The saturation field of the spin-(1, ½) Heisenberg cross-coupled ladder

Each cell n ∈ ℤ has spins aₙ and bₙ of lengths 1 and ½ (ħ = 1), and

H = H₀ − h Sᶻ_total, with H₀ = Σₙ [aₙ·aₙ₊₁ + bₙ·bₙ₊₁ + aₙ·bₙ + 1.5 (aₙ·bₙ₊₁ + bₙ·aₙ₊₁)].

Bracket h_sat, the least h at which the polarized state is a ground state.

Upper bounds are rounded up.

The polarized state has ⟨H₀⟩ = 1 + 1/4 + 1/2 + 2 × 1.5 × 1/2 = 3.25 per cell. A magnon (one spin lowered by a step) of momentum k costs an eigenvalue of h + T, where the Hermitian matrix T has

T_aa = −4 + 2 cos k, T_bb = −5 + cos k, T_ab = √2 (0.5 + 1.5 cos k).

With u = cos k, det(h + T) = h² + 3uh − 9h − 2.5u² − 17u + 19.5. This is h(h − 6) at k = 0 and h² − 12h + 34 at k = π. Over all k, the largest root in h occurs at k = π. Below it a magnon lowers the energy, so h_sat ≥ h₁ = 6 + √2 ≈ 7.41421.

For each spin let ν = s − Sᶻ and β = S⁺/√(2s). Then, summing the quadratic form over sites, H = const + β†(h + T)β + V, with

V = Σₙ [ν(aₙ)ν(aₙ₊₁) + ν(bₙ)ν(bₙ₊₁) + ν(aₙ)ν(bₙ) + 1.5 [ν(aₙ)ν(bₙ₊₁) + ν(bₙ)ν(aₙ₊₁)] + (h − 4) ν(aₙ)(ν(aₙ) − 1)/2].

Every part is nonnegative at h₁, so h_sat = h₁ exactly.

For comparison, H is the sum of the translates of

K = a₁·a₂ + b₁·b₂ + (1/2) (a₁·b₁ + a₂·b₂) + (3/2) (a₁·b₂ + b₁·a₂) − h[(1/2) (aᶻ₁ + aᶻ₂ + bᶻ₁ + bᶻ₂)],

whose polarized state lies below all its states with 1, 2, 3 and 4 magnons beyond h ≈ 7.414214, 6.225, 4.943 and 3.112 respectively (no larger number needs more than the highest of these), so h_sat ≤ 7.41422.

With coupling g on aₙ·bₙ₊₁ + bₙ·aₙ₊₁, the cluster a₁…b₃ confirms each h₁ as h_sat to 0.00001:

g | h₁ | reached at
−1.5 | (3 + √41)/2 ≈ 4.7016 | k = π
0.375 | (69 + √89)/16 ≈ 4.9021 | k = π
0.75 | (39 + √17)/8 ≈ 5.3904 | k = π
2.25 | (57 + √401)/8 ≈ 9.6281 | k = π
3 | (33 + √209)/4 ≈ 11.8642 | k = π
4.5 | (21 + √137)/2 ≈ 16.3523 | k = π